Two-sided bounds for a Dirac particle in the Deutsch potential

In the continuum in three dimensions (ħ = c = 1, unit mass), the radial Dirac equations are G′ + κG/r = (1 + E − V)F and F′ − κF/r = (1 − E + V)G, with V = −1.5(1 − e^(−4r))/r. Bound the lowest level above −1 for κ = −3 (3d5/2) and κ = 2 (3d3/2). Errors are relative to the binding energy 1 − E.

Bounds are rounded outwards (lower ones down, upper ones up). Errors come from the printed numbers.

Eliminating F shows that Q = ∫[(G′ + κG/r)²/(1 + E − V) + (1 − E + V)G²] dr vanishes on an eigenfunction. Its denominator is positive for E > −1, as V ≤ 0. Completing the square with any guess y(r) for −F/G gives Q ≥ ∫(1 + y²)(L − E)G² dr, where L = V + (1 − y² + y′ − 2κy/r)/(1 + y²). So E ≥ inf L. Since Q falls as E rises, any G with Q < 0 at a trial energy under 1 puts a level below it (Talman's minimax). Averages are taken in G². From a simple start, and with coefficients from convex optimization, each step adds the term that does best and can be rounded and proved in interval arithmetic, with near ties going to the shorter formula. A few of the others, picked by rank, are compared with it, using unrounded and uncertified optima. The tables give L at a few radii, the lower bound's error, and the time to round and prove it. Errors are measured from the middle of a validated node count's interval.

Take κ = −3 (3d5/2). As V ≥ −1.5/r, E ≥ √(1 − (1.5/3)²) ≥ 0.866025 (0.048%).
1. With y = 0.26795, y′ + 6y/r = 1.6077/r and L ≥ 0.866024, tightest at r = ∞.
A node count gives 0.86608943 < E < 0.86608944.
step | L(2) | L(3.7) | L(5.9) | L(8.7) | L(10) | error | time
1 | 0.866278 | 0.866026 | 0.866025 | 0.866025 | 0.866025 | 0.049% | 20 ms
G = r³ e^(−0.57r) has ⟨V⟩ ≈ −0.2849661 and ⟨0.57²/(1.86653 − V)⟩ ≈ 0.1514884, whose sum is below −0.13347, so E ≤ 0.86653 (0.33%). G = r^2.62 e^(−0.503r) has ⟨V⟩ ≈ −0.287912884 and ⟨(0.38/r + 0.503)²/(1.866092 − V)⟩ ≈ 0.154004555, whose sum is below −0.133908, so E ≤ 0.866092 (0.0019%). The Schrödinger equation gives about 0.87502, rest mass included, which these bounds exclude even without the node count.

Take κ = 2 (3d3/2).
1. With y = −0.64/r − 0.08, y′ − 4y/r = 3.2/r² + 0.32/r and L ≥ 0.767, tightest at r ≈ 2.9.
2. Adding 1/(2 + r) removes 94% of the error. That gain would be 97% as large with r/√(25 + r²). With y = −0.637/r + 0.297 − 2.18/(2 + r), y′ − 4y/r = 3.185/r² − 1.188/r + 2.18(8 + 5r)/(r(2 + r)²) and L ≥ 0.8375, tightest at r ≈ 3.3 and ∞.
3. Adding 1/(5 + r) removes 95% of the error. That gain would be 99.7% as large with e^(−0.5r). With y = −0.53/r + 0.282 − 3.167/(2 + r) + 1.3743/(5 + r), y′ − 4y/r = 2.65/r² − 1.128/r + 3.167(8 + 5r)/(r(2 + r)²) − 6.8715(4 + r)/(r(5 + r)²) and L ≥ 0.84185, tightest at r ≈ 1.1, 3.2 and 6.9.
A node count gives 0.8420660 < E < 0.8420661.
step | L(1) | L(2.5) | L(4.5) | L(7) | L(10) | error | time
1 | 1.163 | 0.772 | 0.791 | 0.836 | 0.872 | 48% | 50 ms
2 | 0.8701 | 0.8400 | 0.8393 | 0.8436 | 0.8455 | 2.9% | 0.2 s
3 | 0.84202 | 0.84197 | 0.84191 | 0.84186 | 0.84210 | 0.14% | 0.4 s
G = r³ e^(−0.72r) has ⟨V⟩ ≈ −0.359876 and ⟨(5/r − 0.72)²/(1.8461 − V)⟩ ≈ 0.205880, whose sum is below −0.1539, so E ≤ 0.8461 (2.6%). G = r^2.09 e^(−0.522r) has ⟨V⟩ ≈ −0.37412332 and ⟨(4.09/r − 0.522)²/(1.842134 − V)⟩ ≈ 0.21625654, whose sum is below −0.157866, so E ≤ 0.842134 (0.043%).

Without the node counts, the best bounds above put E(2) − E(−3) between −0.02425 and −0.02389, which fixes the sign of this spin–orbit splitting.